Lowest subband of a wire with a stepped section with 350 meV barriers

In this cross-section the outer rectangles reach to infinity. The inner columns are 3, 3 and 4 nm wide, and the inner rows, from the top, 6 and 4 nm high.

  1    2    3    4    5
  6   [7]   8   [9]  10
 11  [12] [13] [14]  15
 16   17   18   19   20

Brackets mark the well material, with V = 0 and effective mass m = 0.067. Elsewhere V = 350 meV and m = 0.1. Bound the lowest level E of −∇·c∇ + V in the plane, where c = (38.1/m) meV·nm². Then bound the probabilities of some well-occupied rectangles.

Bounds, including those on probabilities, are rounded outwards (lower ones down, upper ones up). Gaps and the probabilities' ranges come from the printed bounds.

In meV and nm, c = 568.7 in the well and 381.0 outside. Motion along any one column or row costs at least that line's one-dimensional lowest level ε.

line | well widths | ε ≥
column 1, 6, 11, 16 | no well | 350
column 2, 7, 12, 17 | 10 nm | 32.6
column 3, 8, 13, 18 | 4 nm | 110
column 4, 9, 14, 19 | 10 nm | 32.6
column 5, 10, 15, 20 | no well | 350
row 1, 2, 3, 4, 5 | no well | 350
row 6, 7, 8, 9, 10 | 3 nm and 4 nm | 108.7
row 11, 12, 13, 14, 15 | 10 nm | 32.6
row 16, 17, 18, 19, 20 | no well | 350

With ε as the potential along the other axis, and the smaller c throughout, the adiabatic bound is E ≥ 87.6 by columns and 94.4 by rows. Hard walls around a 4×10 nm rectangle give E ≤ 568.7×29π²/400 ≤ 407.0, too high to show binding.

Hersch's method gives each shared border its own number p, and adds p∫ψ² over that border to the energy on one side and −p∫ψ² on the other, which changes nothing in total. Each rectangle then separates into intervals with these Robin coefficients at their ends (c∂ψ/∂n + pψ = 0), and E is at least the lowest rectangle's level. The table gives each interval's two coefficients and its ground state, with rounded constants and coordinates measured within the rectangle, and adds up the exact levels, each rounded down.

rectangle | x ends: ground state | y ends: ground state | level ≥
1 | (open, −180): exp(0.472x) | (−244, open): exp(−0.640y) | 350 − 85.1 − 156.3 = 108.6
2 | (180, 164): cos(0.494x − 0.76) | (−356, open): exp(−0.934y) | 350 + 92.8 − 332.7 = 110.1
3 | (−164, −240): cosh(0.708x − 0.71) | (−138, open): exp(−0.362y) | 350 − 191.2 − 50.0 = 108.8
4 | (240, 196): cos(0.450x − 0.95) | (−348, open): exp(−0.913y) | 350 + 77.2 − 317.9 = 109.3
5 | (−196, open): exp(−0.514x) | (−232, open): exp(−0.609y) | 350 − 100.9 − 141.3 = 107.8
6 | (open, −308): exp(0.808x) | (−30, 244): sin(0.141(6−y) + 0.22) | 350 − 249.0 + 7.5 = 108.5
7 | (308, 150): cos(0.461x − 0.87) | (−106, 356): sinh(0.154(6−y) + 0.25) | 121.0 − 13.5 = 107.5
8 | (−150, −212): cosh(0.653x − 0.70) | (−174, 138): cosh(0.457(6−y) + 1.1) | 350 − 162.6 − 79.7 = 107.7
9 | (212, 314): cos(0.415x − 0.73) | (−48, 348): sin(0.131(6−y) + 0.21) | 97.8 + 9.8 = 107.6
10 | (−314, open): exp(−0.824x) | (2, 232): sin(0.210(6−y) + 0.33) | 350 − 258.8 + 16.8 = 108.0
11 | (open, −326): exp(0.856x) | (204, 30): sin(0.319y + 0.54) | 350 − 279.0 + 38.7 = 109.7
12 | (326, −68): sin(0.237x + 0.39) | (312, 106): sin(0.364y + 0.59) | 31.9 + 75.4 = 107.3
13 | (68, −10): cos(0.170x − 0.61) | (318, 174): cos(0.400y − 0.95) | 16.4 + 91.1 = 107.5
14 | (10, 320): sin(0.289(4−x) + 0.47) | (316, 48): sin(0.324y + 0.53) | 47.5 + 59.8 = 107.3
15 | (−320, open): exp(−0.840x) | (212, −2): sin(0.274y + 0.46) | 350 − 268.8 + 28.5 = 109.7
16 | (open, −224): exp(0.588x) | (open, −204): exp(0.535y) | 350 − 131.7 − 109.3 = 109.0
17 | (224, −60): sin(0.188x + 0.31) | (open, −312): exp(0.819y) | 350 + 13.4 − 255.5 = 107.9
18 | (60, 18): cos(0.250x − 0.56) | (open, −318): exp(0.835y) | 350 + 23.7 − 265.5 = 108.2
19 | (−18, 216): sin(0.243(4−x) + 0.41) | (open, −316): exp(0.829y) | 350 + 22.5 − 262.1 = 110.4
20 | (−216, open): exp(−0.567x) | (open, −212): exp(0.556y) | 350 − 122.5 − 118.0 = 109.5

Hence E ≥ 107.3, set by rectangles 12 and 14. Subdividing tightens this. Each row below uses the optimal p on its grid for the lower bound, and Rayleigh–Ritz with piecewise biquadratic functions for the upper one. Those end in exponential tails.

parts per inner side | per open side | numbers p | lower | upper | gap/upper | time
1 | 1 | 31 | 107.6 | 110.5 | 2.6% | 10 ms
2 | 2 | 142 | 108.6 | 110.0 | 1.3% | 30 ms
4 | 4 | 604 | 109.31 | 109.68 | 0.34% | 80 ms
8 | 8 | 2488 | 109.526 | 109.614 | 0.080% | 0.3 s
16 | 17 | 10676 | 109.586 | 109.608 | 0.020% | 1.7 s

Against 109.608, the adiabatic 94.4 is 14% too low, Hersch's 107.3 is 2.1% too low, and the hard-wall value is 3.71 times as high.

Add a potential ±v where the ground state has probability P. As a trial state it gives E(±v) ≤ E ± vP, so with E ≤ 109.608, Hersch's lower bounds on E(+v) and E(−v) confine P.

place | v | E(+v) ≥ | E(−v) ≥ | proved range of P | best trial state
14 | 5 | 110.816 | 108.187 | 24.1% to 28.5% | 26.3%
13 | 5 | 110.627 | 108.392 | 20.3% to 24.4% | 22.3%
9 | 5 | 110.574 | 108.402 | 19.3% to 24.2% | 21.7%
12 | 5 | 110.048 | 108.975 | 8.8% to 12.7% | 10.7%
the barrier | 5 | 110.193 | 108.851 | 11.7% to 15.2% | 13.5%